Vibrational levels v = 0 to 6 of ⁷²Ge¹²C

The ³Π state of ⁷²Ge¹²C, not rotating and with electron spin ignored, is modelled in cm⁻¹ on the whole line by

H = −6.557 d²/dx² + V, V = 25390y² + 3000y³ − 1400y⁴ − 2500y⁵, y = 1 − e⁻ˣ < 1.

Here x = 2(r − 1.804) for a bond length r in Å, and the reduced mass 10.284 u gives the kinetic coefficient K = 6.557. V was fitted to B3LYP/def2-TZVPP energies from 1.58 to 2.17 Å (rms error 3 cm⁻¹ about its unrounded minimum) and made to keep a single well outside that range; the rounded numbers define H.

Enclose the eigenvalues E₀ < … < E₆. Could a single Morse curve have these 7 levels? All claims are about this model, not about experiment.

Bounds, including derived ones and any figure marked "at least", are rounded outwards (lower ones down, upper ones up). Unless stated otherwise, widths and differences come from the printed numbers.

A lower bound on E₆ from a trial function needs one on E₇ first. The Morse curve M = 24000(y + 0.011)² − 43 lies under V, since V − M ≈ 40.1 − 528y + 1390y² + 3000y³ − 1400y⁴ − 2500y⁵ is never negative for y ≤ 1 (Sturm's theorem). Its levels, 802.12(v + ½) − 6.557(v + ½)² − 43, are lower bounds by the min–max principle: E₀ ≥ 356.4, E₁ ≥ 1145.4, E₂ ≥ 1921.3, E₃ ≥ 2684.0, E₄ ≥ 3433.7, E₅ ≥ 4170.3, E₆ ≥ 4893.7 and E₇ ≥ 5604.0.

As trial functions take φ_v = exp(−(61.9 − v)x − 62e⁻ˣ) L_v^(123.8 − 2v)(124e⁻ˣ), with L a Laguerre polynomial. They are the eigenfunctions of a Morse curve close to 25205(y + 0.00645)², and their mean energies ε and variances σ² are rational. Kato's inequalities, ε − σ²/(β − ε) ≤ E_v ≤ ε + σ²/(ε − α) for E_(v−1) ≤ α < ε < β ≤ E_(v+1), pass each level's best bound so far to its neighbour. Going down, the first step is 5042.612 − 1995.6/(5604.0 − 5042.612) for E₆. Going up from E₀ ≤ 406.91, the first step is 1210.149 + 1162.2/803.239 for E₁.

v | ε | σ² | lower | upper
0 | 406.907 | 551.4 | 406.21 | 406.91
1 | 1210.149 | 1162.2 | 1208.67 | 1211.60
2 | 2001.355 | 1122.3 | 1999.91 | 2002.78
3 | 2780.359 | 904.92 | 2779.17 | 2781.53
4 | 3547.003 | 845.51 | 3545.87 | 3548.11
5 | 4301.135 | 1165.8 | 4299.55 | 4302.69
6 | 5042.612 | 1995.6 | 5039.05 | 5045.31

Lehmann's method uses all functions at once: if (H − λ)(H − 5604.0) is negative on a j-dimensional space, at least j levels lie between λ and 5604.0, and as at most 7 lie below that, E_(7−j) > λ. Take exp(−(55.9 + k)x − 62e⁻ˣ) for k = 0, …, N − 1, which span φ₀ to φ₆ at N = 7. With Ritz values from above, the widths for some of the levels, in parts per million of the fundamental (803.8 cm⁻¹), are as follows. The first row is the table above, and the others are taken before rounding. Only the first row's time includes optimizing the exponents.

functions | E₀ | E₁ | E₃ | E₄ | E₅ | E₆ | time
one each | 870 | 3600 | 2900 | 2800 | 3900 | 7800 | 600 ms
N = 7 | 0.0028 | 0.21 | 88 | 350 | 870 | 3600 | 10 ms
N = 11 | <0.001 | <0.001 | <0.001 | 0.017 | 0.20 | 5.7 | 10 ms
N = 15 | <0.001 | <0.001 | <0.001 | <0.001 | <0.001 | <0.001 | 20 ms

Combining the same 7 functions divides the width by 310000 for E₀, and by 2.2 for E₆. For v = 2 and 3, ε is provably below E_v (by up to 0.15), so the mean alone would have been a false upper bound. The best of these enclosures for ⁷²Ge¹²C, rounded outwards, are:

v | E_v | E_v − 2E_(v−1) + E_(v−2)
0 | [406.25399, 406.25400] | –
1 | [1210.05740, 1210.05741] | –
2 | [2001.50472, 2001.50473] | [−12.35611, −12.35607]
3 | [2780.50176, 2780.50177] | [−12.45030, −12.45026]
4 | [3546.95283, 3546.95284] | [−12.54599, −12.54595]
5 | [4300.76108, 4300.76109] | [−12.64284, −12.64280]
6 | [5041.82897, 5041.82898] | [−12.74038, −12.74034]

A Morse spectrum has equal second differences, so these levels are not one. Extrapolating it from the lowest three gives 15E₂ − 24E₁ + 10E₀ for v = 6. That lies in [5043.73286, 5043.73335], and is too high by at least 1.9 cm⁻¹.

Gaps and ratios use the printed bounds unless stated. Intermediate decimals and uncertified values are each rounded from full precision.